Raising a lower bound a few operators at a time: two empty orbitals and two lone pairs of nitrosomethane with its N–O bond stretched to 2.85 Å

Nitrosomethane (CH₃NO, SMILES CN=O), with its N–O bond stretched from 1.21 to 2.85 Å. Its heavy atoms lie in the xy plane. We keep 4 electrons in 4 localized RHF/6-31G* orbitals, and freeze the other 20. Filled in the mean field: 1 = p(N), 2 = pz(O). Empty: 3 = pz(N), 4 = p(O).

Let a_p and b_p remove an up and a down electron from orbital p, and E_pq = a_p†a_q + b_p†b_q. Then H = Σ h_pq E_pq + ½ Σ (pq|rs) (E_pq E_rs − δ_qr E_ps) is defined by these rounded integrals, with h_pq = h_qp and (pq|rs) = (qp|rs) = (rs|pq). Any others are set to zero. That can drop small repulsion integrals, apart from their mean field, which we add to h. With that and the rounding, this H is only a model of the active space. Energies are in millihartree.
h11 = −1465, h22 = −1729, h33 = −1426, h44 = −1739, h14 = 34, h23 = 1
(11|11) = 657, (11|22) = 190, (11|33) = 616, (11|44) = 207, (22|22) = 801, (22|33) = 179, (22|44) = 717, (33|33) = 716, (33|44) = 193, (44|44) = 792
(13|13) = 33, (14|14) = 10, (24|24) = 40
(11|14) = 49, (11|23) = 3, (22|14) = −43, (22|23) = −8, (33|14) = 47, (33|23) = 4, (44|14) = −48, (44|23) = −7
(12|24) = −3, (13|34) = 4

E₀ is the lowest energy of this finite-basis H for 4 electrons with total spin 0. ⟨H⟩ is linear in the moments γ_pq = ⟨E_pq⟩ and Γ(pq|rs) = ⟨E_pq E_rs⟩ − δ_qr γ_ps, the spin-free one- and two-electron reduced density matrices (RDMs). As H is real, we can take the state to be real, with γ_pq = γ_qp and Γ(pq|rs) = Γ(rs|pq) = Γ(qp|sr). Minimizing ⟨H⟩ over all values of the moments that meet a chosen set of necessary conditions is a semidefinite program, and gives a lower bound (the variational 2-RDM method, or bootstrap).

Our operators are the excitations E_pq, the triplet excitations M_pq = √6 b_p†a_q, the singlet pairs S_pq = b_q a_p + b_p a_q, the triplet pairs T_pq = √6 a_q a_p, the hole pairs S† and T†, and c_p = √2 a_p and c†. The square roots only clear fractions. Averaging a state over all directions of its spin leaves γ and Γ unchanged, so we always do so, for trial states too. Then γ and Γ determine the averages of our operators' products. Normal ordering gives
⟨E_pq†E_rs⟩ = δ_pr γ_qs + Γ(qp|rs)
⟨M_pq†M_rs⟩ = 3δ_pr γ_qs − Γ(qp|rs) − 2Γ(qs|rp)
⟨S_pq†S_rs⟩ = Γ(pr|qs) + Γ(ps|qr)
⟨T_pq†T_rs⟩ = Γ(pr|qs) − Γ(ps|qr)
For holes, add 2δ_pq w_rs + 2δ_rs w_pq − δ_ps w_rq − δ_rq w_ps to each Γ(pq|rs), where w = δ − γ.

The N-representability conditions that we impose are:
- Sum rules, two for the number of electrons and one for the total spin: R = Σ γ_pp − 4, R_pq = Σ_r Γ(pq|rr) − 3γ_pq and V_pq = Σ_r Γ(pr|rq) are zero.
- Box bounds: 0 ≤ γ_pp ≤ 2, 0 ≤ Γ(pp|qq) ≤ 4, and any other γ is within ±1 and Γ within ±2.
- ⟨A†A⟩ ≥ 0 for each single operator A above.
- The square O†O has ⟨O†O⟩ ≥ 0 for every real combination O of the operators in a chosen basis, so that their moment matrix ⟨A†B⟩ is positive semidefinite. It has a block for each type of operator, and the constant 1 counts as type E. Complete blocks give the P (S, T), Q (S†, T†) and G (E, M) conditions.

This H is small enough to diagonalize, so we do that first. To make a trial state, we take the main kets of the exact lowest state, and optimize and round their amplitudes. This trial state, which we don't normalize, gives an upper bound. In its kets, pq creates the singlet pair a_p†b_q† + a_q†b_p†, and pp creates a_p†b_p†.
ψ = 20|14 23⟩ + 10|13 24⟩ − 4|11 23⟩ + |14 22⟩ + |23 44⟩
Its energy is U ≈ −4344.097. The orbitals hold 1.02, 1.00, 1.00 and 0.98 electrons. By the gap we mean U minus the lower bound, and by a gain or loss a rise or fall of the lower bound. We also solve with complete blocks beforehand, and use that bound and E₀ to judge our progress and decide when to stop.

We start with the operators that act on a single orbital:
Complete blocks: c, c†
Block E: 1, E11, E22, E33, E44
Block M: M11, M22, M33, M44
Block S: S11, S22, S33, S44
Block S†: S11†, S22†, S33†, S44†
The bound is then −5222.

At each step we look for single operators or small groups that would rule out the current minimizer, and shortlist them, mainly by cheap estimates that use ψ. We try each candidate by solving again, and keep the one that raises the bound most per operator. Those that we show or work through are picked afterwards: the winner, and a sample that favours large gains and violations. Choices are made before rounding, and ties or very near ties are broken arbitrarily. Gains, losses and computed bounds follow from the rounded gaps, so a very small gain or loss shows as zero. Moments, matrix entries, weights and other diagnostics are each rounded from unrounded values, so they can disagree in the last digits, or show as zero when small. Numbers are computed in floating point unless they are called proved. Proved bounds are rounded outwards, and the windows between them come from the printed numbers. By the minimizer we mean the optimal moments, taken near their analytic centre if they aren't unique.

In tables, O combines the new operators, and perhaps some already in the basis, so that its square has a negative average at the minimizer.

Steps 1 to 3, showing only what we keep:
step | gap | add | O | ⟨O†O⟩ | in ψ | gain
1 | 878 | E14 | E14 + 0.8 E11 − 0.8 E22 | −5.4 | 1.2 | 700
2 | 178.4 | E23 | E23 + E33 − 0.9 E44 | −5.6 | 1.5 | 81.2
3 | 97.2 | S14 | S33 + 0.8 S14 | −5.4 | 0.93 | 47.3

The dual solution is a certificate: it writes ⟨H⟩ as the bound plus nonnegative terms, such as weighted squares. A term's slack is its value in ψ, so the slacks add up to the gap and show where the bound, or ψ, falls short. In a tight certificate, an operator's square can therefore have a large weight only if the operator nearly annihilates ψ. A certificate's split into squares isn't unique, so squares that we quote in different places can come from different splits.

Step 4. The gap is 49.9. We try 22 candidates.
Slack in each block or other part of the certificate, leaving out any that rounds to zero: box bounds 27, single operators 6, E 12, M 2, S 1, S† 2.
Terms with most slack, taking at most one from each block: 14(2 + Γ(13|34)) has 27; the square of E33 + 0.98 E11 + 0.25 E14 − 2.05 + … with weight 217 has 9.
The off-diagonal moments that lower the minimizer's energy most, relative to ψ, are Γ(14|22) = 0.43 (−0.15 in ψ; coefficient −86 in ⟨H⟩, counting every term with this moment), Γ(13|34) = −2 (−0.05 in ψ; coefficient 8 in ⟨H⟩), Γ(14|44) = 0.17 (0.05 in ψ; coefficient −96 in ⟨H⟩) and Γ(12|24) = 1.90 (0.19 in ψ; coefficient −6 in ⟨H⟩).
As a check, we then solve for each operator not yet in block E, with these gains: E12 → 0.0; E13 → 0.0; E21 → 0.0; E24 → 0.0; E31 → 0.0; E32 → 0.3; E34 → 0.0; E41 → 11.5; E42 → 0.0; E43 → 0.0.
And for each not yet in block M: M12 → 0.0; M13 → 0.0; M14 → 24.8; M21 → 0.0; M23 → 0.2; M24 → 0.0; M31 → 0.0; M32 → 0.0; M34 → 0.0; M41 → 26.2; M42 → 0.0; M43 → 0.0.
And for each not yet in block S: S12 → 0.0; S13 → 0.0; S23 → 0.2; S24 → 0.0; S34 → 0.0.
And for each not yet in block S†: S12† → 0.0; S13† → 0.0; S14† → 0.3; S23† → 0.2; S24† → 0.0; S34† → 0.0.
The best of these is also the best of our candidates. We keep M41, which moves an electron from p(N) to p(O) and flips its spin.

If a square averages to −v at the minimizer, forcing it up to zero should raise the bound by about kv²/2, where k is its stiffness. A new operator often gains more than that, since it allows other squares too. One extra solve gives the stiffness of every square: 1/k = gᵀ(∇²Φ)⁻¹g, where g is the gradient of that average with respect to the independent moments, and Φ = −μ Σ log det is the interior-point solver's barrier, summed over the blocks and scalar inequalities, at the central path's point with μ = gap/200.

Step 5. The gap is 23.73. We try 12 candidates, and show 6.
Terms with most slack: the square of M41 − 0.2 M33 + 0.09 M22 + … with weight 12 has 9; the square of E33 + E11 + 0.26 E14 − 2.08 + … with weight 172 has 8; the square of S44† + 0.52 S11† + 0.24 S22† + 0.05 S33† with weight 23 has 1.8.
The minimizer has Γ(14|32) = 1.74 (−0.01 in ψ; coefficient 0 in ⟨H⟩), Γ(11|33) = 0.91, Γ(12|34) = 0, Γ(13|31) = −0.91, Γ(22|44) = 1.07 and Γ(24|42) = −0.99. For O = S13 − S24,
⟨O†O⟩ = [Γ(11|33) + Γ(13|31)] + [Γ(22|44) + Γ(24|42)] − 2[Γ(12|34) + Γ(14|32)] = 0.00 + 0.08 − 3.48 = −3.40, against 0.04 in ψ.
Adding S13 and S24 would give the enlarged matrix the lowest eigenvalue −1.7, whose eigenvector's square has stiffness 0.059, which suggests a gain of 0.09. They gain 0.00. The new minimizer satisfies this square mainly by moving Γ(12|34) from 0 to −1.74.
Other candidates:
add | lowest eigenvector of the enlarged matrix | eigenvalue −v | eigenvector's square in ψ | k | kv²/2 | gain
E32 | 0.6 E33 − 0.6 E22 + 0.3 E11 + 0.2 E32 + … | −0.093 | 0.093 | 13 | 0.06 | 0.30
E41 | 0.5 E33 − 0.5 E22 − 0.5 E44 + 0.2 E41 + … | −0.11 | 0.067 | 90 | 0.54 | 8.29
M12, M43 | 0.7 M43 + 0.7 M12 | −2.6 | 0.55 | 0.059 | 0.20 | 0.94
M14 | 0.8 M41 + 0.6 M14 − 0.2 M33 + 0.1 M22 + … | −0.11 | 0.69 | 110 | 0.67 | 0.68
M32 | 0.7 M41 + 0.7 M32 − 0.2 M33 + 0.1 M22 + … | −1.7 | 0.61 | 0.016 | 0.02 | 0.00
We keep E41, which moves an electron from p(N) to p(O).

Step 6. The gap is 15.44. We try 18 candidates, and show 8.
(a) The minimizer has Γ(14|32) = 1.45 (−0.01 in ψ; coefficient 0 in ⟨H⟩) and Γ(23|33) = −0.52 (0.00 in ψ; coefficient 8 in ⟨H⟩). For A = E33, B = E32, C = E22 and D = E41,
⟨A†A⟩ = γ33 + Γ(33|33) = 0.98
⟨A†B⟩ = γ23 + Γ(23|33) = −0.96, ⟨B†B⟩ = γ22 + Γ(23|32) = 1.54
⟨A†C⟩ = Γ(22|33) = 0.97, ⟨B†C⟩ = Γ(22|23) = 0.00, ⟨C†C⟩ = γ22 + Γ(22|22) = 1.00
⟨A†D⟩ = Γ(14|33) = −0.28, ⟨B†D⟩ = Γ(14|32) = 1.45, ⟨C†D⟩ = Γ(14|22) = −0.22, ⟨D†D⟩ = γ11 + Γ(14|41) = 1.50
So O = A + 0.9B − 0.8C − 0.6D has ⟨O†O⟩ = −1.3, against 1.9 in ψ.
Adding E32 would give eigenvalue −0.63 and stiffness 2.8, so we expect 0.56. It gains 1.34.
(b) The minimizer has Γ(13|34) = −0.50 (−0.05 in ψ; coefficient 8 in ⟨H⟩), γ11 = 1.01, γ33 = 0.98, γ44 = 1.02, Γ(11|44) = 0.98, Γ(14|14) = −0.01, Γ(14|33) = −0.28, Γ(14|41) = 0.49 and Γ(33|33) = 0. For O = M14 + M41 − 0.8 M33,
⟨O†O⟩ = [3γ44 − 2Γ(11|44) − Γ(14|41)] + [3γ11 − 2Γ(11|44) − Γ(14|41)] + 0.64[3γ33 − 3Γ(33|33)] − 6Γ(14|14) + 3.2[2Γ(13|34) + Γ(14|33)] = 0.61 + 0.58 + 1.88 + 0.06 − 4.10 = −0.97, against 2.4 in ψ.
Adding M14 would give eigenvalue −0.49 and stiffness 18, so we expect 2.2. It gains 2.08.
Gains from other candidates: M12 and M43 → 0.21; M32 → 0.00; S13 and S24 → 0.00; S23 → 0.53; S13†, S24† and S34† → 3.14; S14† → 1.35.
We keep M14, which moves an electron from p(O) to p(N) and flips its spin.

Step 7. The gap is 13.36. We try 13 candidates, and show 8.
Slack by part: single operators 0.9, E 6.9, M 5.1, S 0.1, S† 0.4.
Terms with most slack: the square of M41 + 0.92 M14 − 0.58 M33 + … with weight 3.2 has 5.1; the square of E33 + 0.95 E11 + 0.57 E14 − 1.64 + … with weight 10 has 4.9.
(a) The minimizer has Γ(14|32) = 1.57 (−0.01 in ψ; coefficient 0 in ⟨H⟩), γ22 = 1.00, γ33 = 0.98, Γ(11|22) = 1.02, Γ(12|21) = 0.30, Γ(12|34) = 0, Γ(33|44) = 0.99 and Γ(34|43) = 0.30. For O = M12 + M43,
⟨O†O⟩ = [3γ22 − 2Γ(11|22) − Γ(12|21)] + [3γ33 − 2Γ(33|44) − Γ(34|43)] − 2[Γ(12|34) + 2Γ(14|32)] = 0.66 + 0.66 − 6.28 = −4.96, against 1.1 in ψ.
Adding M12 and M43 would give eigenvalue −2.5 and stiffness 0.033, so we expect 0.10. They gain 0.27, though neither helps alone.
(b) The minimizer has γ11 = 1.01, Γ(11|44) = 0.98, Γ(14|41) = 0.62, Γ(22|33) = 0.96 and Γ(23|32) = 0.68. For O = M32 + M41,
⟨O†O⟩ = [3γ22 − 2Γ(22|33) − Γ(23|32)] + [3γ11 − 2Γ(11|44) − Γ(14|41)] − 2[2Γ(12|34) + Γ(14|32)] = 0.40 + 0.45 − 3.14 = −2.29, against 1.1 in ψ.
Adding M32 would give eigenvalue −1.4 and stiffness 0.0089, so we expect 0.01. It gains 0.00. The new minimizer satisfies this square mainly by moving Γ(12|34) from 0 to −0.82.
(c) The minimizer has γ44 = 1.016 (0.98 in ψ), γ14 = −0.218 (−0.15 in ψ; coefficient 68 in ⟨H⟩), Γ(14|44) = 0.054 and Γ(44|44) = 0.076. For O = S44† − 0.3 S14†,
⟨O†O⟩ = [4 − 4γ44 + 2Γ(44|44)] + 0.09[2 − γ11 − γ44 + Γ(11|44) + Γ(14|41)] − 0.6[2Γ(14|44) − 2γ14] = 0.088 + 0.142 − 0.326 = −0.096, against 0.002 in ψ.
Adding S14† would give eigenvalue −0.11 and stiffness 280, so we expect 1.7. It gains 1.65.
Gains from other candidates: E32 → 1.35; M23 → 0.08; S23 → 0.53; S13† and S24† → 0.00; S23† → 0.25.
We keep S14†, which puts a singlet pair into p(N) and p(O). To see why S44† and S14† go together, note that S44†|11 23⟩ = −S14†|14 23⟩. These kets have amplitudes −4 and 20 in ψ, so they cancel in S44† − 0.2 S14†. Its square averages to 0.0066 in ψ, against 0.10 for S44† alone. The new certificate has S14† in the square of S44† + 0.34 S22† − 0.25 S14† + 0.14 S11† + …, with weight 22, and its cross terms with S14† supply 25 of the coefficient 68 of γ14 in ⟨H⟩.

Step 8. The gap is 11.71. We try 11 candidates, and show 7.
Off the diagonal, the energy is lowered most by Γ(14|33) = −0.26 (−0.15 in ψ; coefficient 94 in ⟨H⟩), Γ(11|23) = −0.67 (0.05 in ψ; coefficient 6 in ⟨H⟩), Γ(23|33) = −0.54 (0.00 in ψ; coefficient 8 in ⟨H⟩) and γ14 = −0.21 (−0.15 in ψ; coefficient 68 in ⟨H⟩).
The minimizer has γ23 = −0.47 (0.05 in ψ; coefficient 2 in ⟨H⟩), γ22 = 1.02, γ33 = 0.98, Γ(22|22) = 0.04, Γ(22|23) = 0.07, Γ(22|33) = 0.98 and Γ(23|32) = 0.76. For O = S22† − 0.5 S23†,
⟨O†O⟩ = [4 − 4γ22 + 2Γ(22|22)] + 0.25[2 − γ22 − γ33 + Γ(22|33) + Γ(23|32)] − [2Γ(22|23) − 2γ23] = 0.00 + 0.44 − 1.08 = −0.64, against 0.38 in ψ.
Adding S23† would give eigenvalue −0.51 and stiffness 1.8, so we expect 0.23. It gains 0.49.
Other candidates:
add | eigenvector | −v | in ψ | k | kv²/2 | gain
E32 | 0.5 E32 + 0.4 E33 − 0.4 E41 + 0.4 E23 + … | −0.74 | 1.2 | 2.8 | 0.77 | 1.17
M12, M43 | 0.7 M43 + 0.7 M12 | −2.5 | 0.55 | 0.029 | 0.09 | 0.21
M23 | 0.7 M23 + 0.6 M14 + 0.2 M41 + 0.2 M22 + … | −2.3 | 0.78 | 0.0094 | 0.02 | 0.15
M32 | 0.7 M32 + 0.7 M41 + 0.3 M14 − 0.1 M33 + … | −1.6 | 0.52 | 0.0076 | 0.01 | 0.00
S13, S24 | 0.7 S13 − 0.7 S24 | −1.6 | 0.02 | 0.029 | 0.04 | 0.00
S23 | 0.9 S33 + 0.4 S23 − 0.1 S22 + … | −0.52 | 0.27 | 2.0 | 0.27 | 0.51
We keep E32, which moves an electron from pz(O) to pz(N).

Step 9. The gap is 10.54. We try 15 candidates, and show 8.
(a) The minimizer has Γ(13|34) = −0.24 (−0.05 in ψ; coefficient 8 in ⟨H⟩), γ11 = 1.01, γ14 = −0.20, γ44 = 0.99, Γ(13|31) = −0.98 and Γ(34|43) = 0.24. For O = E31 + 0.3 E34,
⟨O†O⟩ = [γ11 + Γ(13|31)] + 0.09[γ44 + Γ(34|43)] + 0.6[γ14 + Γ(13|34)] = 0.030 + 0.111 − 0.264 = −0.123, against 0.042 in ψ.
Adding E31 and E34 would give eigenvalue −0.11 and stiffness 440, so we expect 2.7. They gain 1.88, though neither helps alone.
(b) The minimizer has Γ(14|33) = −0.25 (−0.15 in ψ; coefficient 94 in ⟨H⟩), Γ(11|33) = 0.98 and Γ(33|44) = 0.98. For O = S13 + 0.4 S34,
⟨O†O⟩ = [Γ(11|33) + Γ(13|31)] + 0.16[Γ(33|44) + Γ(34|43)] + 0.8[Γ(13|34) + Γ(14|33)] = 0.00 + 0.20 − 0.39 = −0.19, against 0.10 in ψ.
Adding S13 and S34 would give eigenvalue −0.18 and stiffness 750, so we expect 12, except that a gain can't exceed the gap. They gain 4.74, though neither helps alone.
Gains from other candidates: E12 and E42 → 1.88; M12 and M43 → 0.15; M23 → 0.00; M32 → 0.00; S12† and S24† → 4.70; S13† and S34† → 0.85.
We keep S13 and S34.

Step 10. The gap is 5.80. We try 18 candidates, and show 6.
Terms with most slack: the square of E33 + 0.91 E11 + 0.25 E14 − 1.72 + … with weight 39 has 3.0; the square of M41 + 0.29 M33 + 0.25 M44 + 0.2 M22 + … with weight 3.0 has 1.6.
Gains from some candidates: E21 and E24 → 0.22; E24 and E34 → 0.00; M12 and M43 → 0.01; M23 → 0.00; S23 → 0.00; S24 → 0.00.
A larger group can help where its members can't. So when progress is slow, we may also add many of a block's operators at once, and repeatedly drop those that the certificate needs least. Of the groups along the way that are small enough for one step (never over 14) and keep over 15% of the gain that the pruning starts with, we take the one that gains most per operator. Blocks that are hardly violated or lack fewer than four operators are left out. A dash means that the operators added gain too little to be worth pruning, or that pruning left no such group.
block | lowest eigenvalue if complete | missing operators | gain from all | group left by pruning | its gain | per operator
E | −0.032 | 8 | 0.28 | E13, E43 | 0.26 | 0.13
M | −2.2 | 10 | 2.16 | M12, M13, M23, M42, M43 | 2.12 | 0.42
S† | −1.5 | 5 | 0.02 | – | – | –
T | −0.0066 | 6 | 0.00 | – | – | –
T† | −0.0066 | 6 | 0.00 | – | – | –
We keep M12, M13, M23, M42 and M43.

Step 11. The gap is 3.68. We try 17 candidates, and show 8.
Slack by part: single operators 0.04, E 0.59, M 2.82, S 0.14, S† 0.09.
Terms with most slack: the square of M43 + 0.96 M12 − 0.7 M13 − 0.52 M42 with weight 0.88 has 1.6; the square of E33 + 0.99 E11 + 0.14 E14 − 1.98 + … with weight 457 has 0.5.
(a) The minimizer has Γ(14|32) = 0.56 (−0.01 in ψ; coefficient 0 in ⟨H⟩), Γ(11|33) = 1.01, Γ(12|34) = −0.28, Γ(13|31) = −0.99, Γ(22|44) = 1.00 and Γ(24|42) = −0.98. For O = S13 − S24,
⟨O†O⟩ = [Γ(11|33) + Γ(13|31)] + [Γ(22|44) + Γ(24|42)] − 2[Γ(12|34) + Γ(14|32)] = 0.02 + 0.02 − 0.56 = −0.52, against 0.042 in ψ.
Adding S24 would give eigenvalue −0.27 and stiffness 34, so we expect 1.2. It gains 0.74.
(b) The minimizer has Γ(14|23) = 1.08 (0.00 in ψ; coefficient 0 in ⟨H⟩) and Γ(13|24) = −0.54 (0.00 in ψ; coefficient 0 in ⟨H⟩). For A = T12† and B = T34†,
⟨A†A⟩ = 6 − 3γ11 − 3γ22 + Γ(11|22) − Γ(12|21) = 0.93
⟨A†B⟩ = Γ(13|24) − Γ(14|23) = −1.61, ⟨B†B⟩ = 6 − 3γ33 − 3γ44 + Γ(33|44) − Γ(34|43) = 1.01
So O = A + B has ⟨O†O⟩ = −1.3, against 1.0 in ψ.
Adding T12† and T34† would give eigenvalue −0.65 and stiffness 1.3, so we expect 0.27. They gain 0.17.
Gains from other candidates: E13 and E42 → 0.63; E24 and E31 → 0.62; S12†, S13† and S24† → 0.74; S13† and S24† → 0.65; S23† → 0.08; T12 and T34 → 0.17.
We keep S24, which takes a singlet pair from pz(O) and p(O). The new certificate has S24 in the square of S13 + 0.12 S34 − 0.03 S24, with weight 59.

Step 12. The gap is 2.944. We try 13 candidates, and show 8.
(a) The minimizer has Γ(13|24) = −0.52 (0.00 in ψ; coefficient 0 in ⟨H⟩), γ11 = 1.01, γ44 = 0.99, Γ(13|31) = −0.99 and Γ(24|42) = −0.99. For O = E24 + E31,
⟨O†O⟩ = [γ44 + Γ(24|42)] + [γ11 + Γ(13|31)] + 2Γ(13|24) = 0.00 + 0.02 − 1.04 = −1.02, against 0.03 in ψ.
Adding E24 and E31 would give eigenvalue −0.51 and stiffness 9.0, so we expect 1.2. They gain 0.670, though neither helps alone.
(b) The minimizer has Γ(14|23) = 1.07 (0.00 in ψ; coefficient 0 in ⟨H⟩) and Γ(13|24) = −0.52 (0.00 in ψ; coefficient 0 in ⟨H⟩). For A = T12† and B = T34†,
⟨A†A⟩ = 6 − 3γ11 − 3γ22 + Γ(11|22) − Γ(12|21) = 0.52
⟨A†B⟩ = Γ(13|24) − Γ(14|23) = −1.58, ⟨B†B⟩ = 6 − 3γ33 − 3γ44 + Γ(33|44) − Γ(34|43) = 0.58
So O = A + B has ⟨O†O⟩ = −2.1, against 1.0 in ψ.
Adding T12† and T34† would give eigenvalue −1.0 and stiffness 2.4, so we expect 1.2. They gain 0.463.
(c) The minimizer has Γ(23|33) = −0.091 (0.00 in ψ; coefficient 8 in ⟨H⟩), Γ(22|33) = 0.99, Γ(23|32) = 0.54 and Γ(33|33) = 0.000. For O = S33 + 0.1 S23,
⟨O†O⟩ = 2Γ(33|33) + 0.01[Γ(22|33) + Γ(23|32)] + 0.4Γ(23|33) = 0.000 + 0.015 − 0.036 = −0.021, against 0.015 in ψ.
Adding S23 would give eigenvalue −0.026 and stiffness 15, so we expect 0.005. It gains 0.384.
Gains from other candidates: E13 and E42 → 0.664; E24 and E34 → 0.009; M32 → 0.006; S23† → 0.094; T12 and T34 → 0.463.
We keep S23, which takes a singlet pair from pz(O) and pz(N). The new certificate has S23 in the square of S33 + 0.04 S23 + …, with weight 41, and its cross terms with S23 supply 6.3 of the coefficient 8 of Γ(23|33) in ⟨H⟩.

Step 13. The gap is 2.560. We try 16 candidates, and show 9.
Terms with most slack: the square of M23 − 0.94 M14 − 0.11 M44 + 0.04 M22 + … with weight 1.2 has 1.1; the square of E33 + 0.74 E11 + 0.13 E14 − 1.7 + … with weight 173 has 0.7.
(a) The minimizer has Γ(13|24) = −0.43 (0.00 in ψ; coefficient 0 in ⟨H⟩), γ11 = 1.02, γ44 = 0.98, Γ(13|31) = −1.00 and Γ(24|42) = −0.98. For O = E24 + E31,
⟨O†O⟩ = [γ44 + Γ(24|42)] + [γ11 + Γ(13|31)] + 2Γ(13|24) = 0.00 + 0.02 − 0.86 = −0.84, against 0.026 in ψ.
Adding E24 and E31 would give eigenvalue −0.42 and stiffness 7.6, so we expect 0.67. They gain 0.356, though neither helps alone.
(b) The minimizer has Γ(12|34) = −0.44 (0.01 in ψ; coefficient 0 in ⟨H⟩). For A = M32, B = M41, C = M44 and D = M33,
⟨A†A⟩ = 3γ22 − 2Γ(22|33) − Γ(23|32) = 0.470
⟨A†B⟩ = −2Γ(12|34) − Γ(14|32) = 0.430, ⟨B†B⟩ = 3γ11 − 2Γ(11|44) − Γ(14|41) = 0.547
⟨A†C⟩ = −Γ(23|44) − 2Γ(24|43) = 0.186, ⟨B†C⟩ = 3γ14 − 3Γ(14|44) = −0.492, ⟨C†C⟩ = 3γ44 − 3Γ(44|44) = 2.94
⟨A†D⟩ = 3γ23 − 3Γ(23|33) = 0.08, ⟨B†D⟩ = −2Γ(13|34) − Γ(14|33) = 0.13, ⟨C†D⟩ = −Γ(33|44) − 2Γ(34|43) = −1.86, ⟨D†D⟩ = 3γ33 − 3Γ(33|33) = 2.98
So O = A − B − 0.3C − 0.2D has ⟨O†O⟩ = −0.069, against 1.0 in ψ.
Adding M32 would give eigenvalue −0.041 and stiffness 19, so we expect 0.016. It gains 0.017.
(c) The minimizer has γ22 = 1.01 and γ33 = 1.00. For O = E13 + E42,
⟨O†O⟩ = [γ33 + Γ(13|31)] + [γ22 + Γ(24|42)] + 2Γ(13|24) = 0.00 + 0.03 − 0.86 = −0.83, against 0.026 in ψ.
Adding E13 and E42 would give eigenvalue −0.42 and stiffness 7.6, so we expect 0.67. They gain 0.351, though neither helps alone.
Gains from other candidates: E13 and E24 → 0.000; E13, E24 and E42 → 0.352; M21 → 0.000; M34 → 0.000; T12 and T34 → 0.184; T12† and T34† → 0.184.
We keep E24 and E31.

With 19 operators added, the bound is −4346.301 and the gap is 2.204. We stop here, because little is left to gain in this way.

To judge what completing one block would gain, we can add up kv²/2 over the negative eigenvectors that it would have at the last minimizer:
block | lowest eigenvalue | Σ kv²/2 | gain
E | −0.47 | 0.002 | 0.160
M | −1.3 | 0.28 | 0.187
S | −0.025 | 0.031 | 0.090
S† | −0.088 | 0.061 | 0.122
T | 0.18 | 0 | 0.000
T† | 0.18 | 0 | 0.000
Completing every block, which gives all of P, Q and G, would leave a gap of 1.966. Adding the T1 and T2 conditions as well, ⟨O†O + OO†⟩ ≥ 0 for every cubic O, would leave 0.222.

A cheaper search takes the candidate with the highest score per operator at each step, without trying the others. Let −v be the lowest eigenvalue that the candidate's block would have at the minimizer, and s the average in ψ of that eigenvector's square. To offset the factors √6, we divide the violations in blocks M, T and T† by 3 before comparing them. From the same start, each score picks up to 15 operators, and stops sooner if it finds no candidate that fits. These are its picks, and the gap after each:
By the violation v: S14 → 519; S23 → 478; E14 → 88.1; E23 → 49.7; M41 → 23.57; S13 and S24 → 23.57; M32 → 18.54; S12 → 17.15; S34 → 13.67; E13 and E24 → 13.67; E21 and E43 → 13.66; E41 → 3.73.
By the relative violation v/(v + s): S14 → 519; S23 → 478; E14 → 88.1; E23 → 49.7; M14 → 25.02; M23 → 25.02; S14† → 24.67; E41 → 12.26; S13 and S24 → 9.40; S34 → 3.26; M32 → 3.26; S12 → 3.16; E13 and E24 → 3.16.
By their product v²/(v + s): S14 → 519; S23 → 478; E14 → 88.1; E23 → 49.7; M41 → 23.57; S13 and S24 → 23.57; M32 → 18.54; S12 → 17.15; S34 → 13.67; E13 and E24 → 13.67; T14 and T23 → 13.65; E41 → 3.73.
The search above, which also added many operators at once and pruned them, left 3.68 after 15 operators.

For a proof in whole numbers, we take the conditions that we chose, and leave out operators or split blocks wherever that loses little. We then search for whole numbers near their sum-of-squares certificate for 40⟨H⟩, by lattice reduction and simulated annealing, having found nothing good enough for 10⟨H⟩ or 20⟨H⟩. Each Gram matrix Z below is given by its lower triangle. It is positive semidefinite, since in Gaussian elimination no pivot is negative, and a zero pivot has only zeros beside it, and so Σ Z_AB ⟨A†B⟩ ≥ 0.

1: 74567
E33: −37059 18606
E11: −36990 18325 18435
E14: −5250 2623 2613 374
E44: −1403 574 667 77 175
E41: −1382 697 683 98 19 27
E23: −842 424 414 59 14 16 10
Pivots: 74567, 188, 67, 0.85, 0.22, 0.34, 0.04

E24: 444
E31: 29 10
Pivots: 444, 8.1

M12: 17
M43: 17 17
M13: −4 −4 1
M42: −4 −4 1 1
Pivots: 17, 0, 0.06, 0

M14: 42
M23: −42 42
M41: −14 14 5
Pivots: 42, 0, 0.33

S33: 1267
S11: 330 1057
S14: 80 240 55
S22: 0 83 21 49
S44: 0 118 24 0 48
S23: 21 0 0 −7 0 2
Pivots: 1267, 971, 0.48, 31, 19, 0.39

S13: 2346
S24: −67 122
S34: 280 0 34
Pivots: 2346, 120, 0.05

S44†: 545
S22†: 400 383
S11†: −88 −83 48
S14†: −106 −81 18 21
Pivots: 545, 89, 30, 0.27

Sum rules: −23837 R − 6981 R11 − 3456 R14 + 14615 R22 − 604 R23 − 7373 R33 + 13945 R44 − 524 V11 − 248 V14 + 541 V22 − 8 V23 − 511 V33 + 494 V44
Subtract the averages of all these from 40⟨H⟩. For example, these coefficients of 40⟨H⟩ split as follows:
γ14: 2720 = −8000 (E) + 352 (S†) + 10368 (sum rules)
Γ(11|14): 3920 = 6592 (E) + 960 (S) + 72 (S†) − 3704 (sum rules)
Γ(12|24): −240 = 8 (M) − 248 (sum rules)
Γ(13|31): 1320 = 10 (E) − 1 (M) + 2346 (S) − 1035 (sum rules)
Γ(14|22): −3440 = 16 (M) − 3456 (sum rules)
Γ(14|33): 3760 = 6640 (E) + 16 (M) + 560 (S) − 3456 (sum rules)
Γ(14|41): 400 = 401 (E) − 47 (M) + 55 (S) + 21 (S†) − 30 (sum rules)
Γ(14|44): −3840 = 192 (E) + 96 (S) − 424 (S†) − 3704 (sum rules)
Γ(22|23): −640 = −28 (S) − 612 (sum rules)
Γ(24|42): 1600 = 444 (E) − 1 (M) + 122 (S) + 1035 (sum rules)
The remainder is −173861 + 1064Γ(33|33) + 40Γ(44|44), which by the box bounds is at least −173861.
So E₀ ≥ −173861/40. The computed bound was −4346.301, so this shorter proof gives up 0.224.

With the trial state, we have proved −4346.525 ≤ E₀ ≤ −4344.097, a window of 2.428. Our earlier diagonalization gave E₀ ≈ −4344.192, so the lower bound is off by 2.333 and the upper by 0.095.